Density-matrix conditions for a 12-site piece of the triangular lattice in the Hubbard model

The sites, with one orbital each, lie on a triangular grid:

   1   2   3   4       5
 6   7       8   9  10  11
                  12

The 17 nearest-neighbour bonds are 1–2–3–4, 6–7, 8–9–10–11, 1–6, 1–7, 2–7, 3–8, 4–8, 4–9, 5–10, 5–11, 9–12 and 10–12. The Hamiltonian is H = −t Σ hᵢⱼ + U Σ nᵢ↑nᵢ↓, where hᵢⱼ = Σσ (c†ᵢσ cⱼσ + h.c.) hops along a bond. Here t = −1 and U = 8, so energies are in units of |t|.

We bound E₀, the lowest energy of this finite lattice model with 12 electrons and any spin, by minimizing ⟨H⟩ under conditions that every two-electron density matrix obeys. The dual solutions are verified in interval arithmetic.

Bounds are rounded outwards (lower ones down, upper ones up). Gaps, gains and their percentages come from the printed numbers.

The one-electron levels are −2.099, −1.659, −1.394, −1 (three times), −0.735, 0.220, 0.917, 2.092, 2.627 and 3.031, so 12 free electrons close a shell below a gap of 0.265. The best determinant found, which breaks spin symmetry with |n↑ − n↓| up to 0.97, gives E₀ ≤ −3.205 and a Lanczos vector of spin 0 over 853,776 determinants gives E₀ ≤ −4.298, a correlation energy of 1.093.

Averaged over spin rotations and the eight permutations of the sites that preserve H, the one- and two-electron density matrices have 2166 distinct entries, which fix ⟨H⟩ and are tied by ⟨Σnᵢ⟩ = 12 and ⟨c†c(Σnᵢ − 12)⟩ = 0. Condition D asks for ⟨A†A⟩ ≥ 0 for every combination A of products cc, which gives blocks of 78 singlet and 66 triplet pairs. Alone, it lets all 66 electron pairs take the ground state of two electrons with the one-body terms divided by 11. That energy is at least −0.3460 for a singlet and −0.3417 for a triplet, so E₀ ≥ 66×(−0.3460) = −22.8360. This puts 9.34 electrons in one orbital.

Q does the same for c†c†, and G for c†c less a constant, with 144 charge and 144 spin operators. T1 and T2 ask for ⟨A†A + AA†⟩ ≥ 0 with A made of ccc or of c†cc, in which three-electron terms cancel. Here their terms lie on at most two sites or on one of the 22 connected triples. Symmetry splits the blocks further.

conditions | largest block | seconds | E₀ ≥ | gap/correlation energy
DQ | 48 | 3.6 | −9.282 | 456%
DG | 84 | 7.9 | −5.562 | 116%
DQG | 84 | 8.6 | −5.339 | 95%
DQG + T1 | 98 | 11 | −4.797 | 46%
DQG + T2 terms within a bond | 84 | 10 | −5.160 | 79%
DQG + T2 terms on any two sites | 234 | 14 | −4.757 | 42%
DQG + T1 + T2 | 303 | 23 | −4.512 | 20%

The optima found violate the missing conditions by these lowest eigenvalues, for A with a unit vector of coefficients over distinct products of spin orbitals.

optimum | Q (singlet, triplet) | G (charge, spin) | T1 (spin ½, 3/2) | T2 (spin ½, 3/2)
D | −4.7, −4.7 | −22, −47 | −3.7, −2.6 | −24, −23
DQ | imposed | −0.93, −1.1 | −0.17, −0.10 | −1.1, −1.1
DG | −0.18, −0.018 | imposed | −0.16, −0.030 | −0.23, −0.12
DQG | imposed | imposed | −0.070, −0.070 | −0.12, −0.11
DQG + T1 | imposed | imposed | imposed | −0.068, −0.080

A most violated T2 operator at the DQG optimum has 7%, 75% and 18% of its weight on one, two and three sites. Of the 0.827 that T1 and T2 gain together, T1 alone brings 66% and T2 within bonds 22%. Taking one block out of DQG lowers its unrounded bound by 0.593 for G's spin block, 0.261 for D's singlets, 0.222 for Q's singlets and 0.152 for G's charge block, and by under 0.001 for D's triplets or Q's triplets. Some of the uncertified optimal moments compare with the symmetry-averaged trial state's as follows.

moment | DQ | DQG | all five | trial state
⟨n₁⟩ | 1.002 | 0.998 | 0.987 | 0.986
⟨n₂⟩ | 0.986 | 0.996 | 1.009 | 1.014
⟨n₃⟩ | 0.989 | 0.993 | 1.006 | 1.013
⟨n₄⟩ | 1.003 | 0.998 | 0.986 | 0.982
⟨n₅⟩ | 1.004 | 1.003 | 1.006 | 1.011
⟨n₁↑n₁↓⟩ | 0.029 | 0.038 | 0.030 | 0.026
⟨n₂↑n₂↓⟩ | 0.028 | 0.044 | 0.053 | 0.051
⟨n₃↑n₃↓⟩ | 0.029 | 0.042 | 0.051 | 0.051
⟨n₄↑n₄↓⟩ | 0.031 | 0.043 | 0.034 | 0.026
⟨n₅↑n₅↓⟩ | 0.028 | 0.039 | 0.038 | 0.040
⟨h₁₂⟩ | −0.574 | −0.535 | −0.552 | −0.564
⟨h₁₆⟩ | −0.768 | −0.573 | −0.592 | −0.600
⟨h₁₇⟩ | −0.593 | −0.377 | −0.111 | −0.028
⟨h₂₃⟩ | −1.103 | −0.706 | −0.622 | −0.449
⟨h₃₄⟩ | −0.550 | −0.527 | −0.541 | −0.562
⟨S₁·S₂⟩ | −0.411 | −0.219 | −0.349 | −0.411
⟨S₁·S₆⟩ | −0.850 | −0.304 | −0.406 | −0.455
⟨S₁·S₇⟩ | −0.569 | −0.071 | 0.147 | 0.217
⟨S₂·S₃⟩ | −1.296 | −0.362 | −0.322 | −0.213
natural occupation 5 | 1.491 | 1.266 | 1.262 | 1.151
natural occupation 6 | 1.405 | 1.237 | 1.096 | 1.000
natural occupation 7 | 1.298 | 1.186 | 1.042 | 1.000
natural occupation 8 | 0.305 | 0.730 | 0.839 | 0.875

As the electron number N varies, the first three rungs give these lower bounds.

N | best determinant | trial spin | E₀ ≤ | DQ | DG | DQG | last gap/correlation energy
8 | −8.712 | 0 | −9.221 | −10.935 | −9.917 | −9.788 | 111%
9 | −7.964 | 3/2 | −8.829 | −11.531 | −9.998 | −9.808 | 113%
10 | −6.497 | 1 | −7.806 | −11.656 | −9.477 | −9.270 | 112%
11 | −4.900 | 1/2 | −6.189 | −11.182 | −8.175 | −7.969 | 138%
12 | −3.205 | 0 | −4.298 | −9.282 | −5.562 | −5.339 | 95%
13 | 2.943 | 1/2 | 1.000 | −4.675 | −1.507 | −0.701 | 88%
14 | 9.409 | 0 | 6.737 | 1.541 | 3.322 | 5.274 | 55%